Frustrating spins 1 on a gyroelongated square pyramid

All 9 sites have spin s = 1. H = Σ J Sᵢ·Sⱼ over 20 bonds:
J = 3 on 1–5, 1–6, 2–6, 2–7, 3–7, 3–8, 4–5, 4–8
J = 1 on 1–9, 2–9, 3–9, 4–9
J = x on 1–2, 1–4, 2–3, 3–4, 5–6, 5–8, 6–7, 7–8
As x rises from 0, bound the first point x* at which the ground state's total spin changes.

Bounds are rounded outwards (lower ones down, upper ones up), and the intercepts and slopes of the states' lines are rounded up.

Write H = A + xB. For x ≤ 0, Lieb–Mattis applies to the sublattices {1,2,3,4} and {5…9}, of spins 4×1 = 4 and 5×1 = 5, so S = 1. Let E be the lowest energy with S = 1, and F that of the other 9 sectors. Certified diagonalization (0.3 s) gives, at x = 0:
S | multiplets | energy ≥ | slope ⟨B⟩ ≤
0 | 232 | −33.233 | 6.677
1 | 603 | −37.158 | 6.848
2 | 750 | −34.145 | 6.923
3 | 672 | −29.616 | 7.013
4 | 468 | −23.539 | 7.196
The 5 sectors left out have energy ≥ −15.986.

Split B into solvable pieces, with S(…) summing spins:
  S(1,3)·S(2,4) ≥ −2×(2 + 1) = −6
  S(5,7)·S(6,8) ≥ −2×(2 + 1) = −6
So B ≥ −6 − 6 = −12. By Weyl, F ≥ −34.145 − 12x while E's state at x = 0 gives E ≤ −37.157 + 6.848x, so x* ≥ 3.012/18.848 ≥ 0.159.

E and F are concave, so they lie above their chords and below their states' lines ⟨A⟩ + x⟨B⟩. The spin holds while one of E's lines is under F's chords, and has changed once one of F's lines is under E's chords.
x = 2: E ≥ −28.355 with line −27.545 − 0.404x, and F ≥ −27.42 (S = 0) with line −26.069 − 0.674x.
  −37.157 + 6.848x minus F's chord is −3.012 at 0 and 3.959 at 2, so x* ≥ 2×3.012/6.971 ≥ 0.86.
x = 1: E ≥ −30.928 with line −36.169 + 5.242x, and F ≥ −28.484 (S = 0) with line −31.262 + 2.779x.
  [0, 1] is safe: at worst, where two of E's lines meet at 0.988/1.606, −32.944 < −30.663.
  [1, 2] is safe: at worst, where two of E's lines meet at 8.624/5.646, −28.162 < −27.923.

So S = 1 for every x up to 2, and x* is larger, if it exists. Classical spins start to cant near 1.11. Further diagonalization finds a ground state with S = 1 at x = 3, 5 and 10.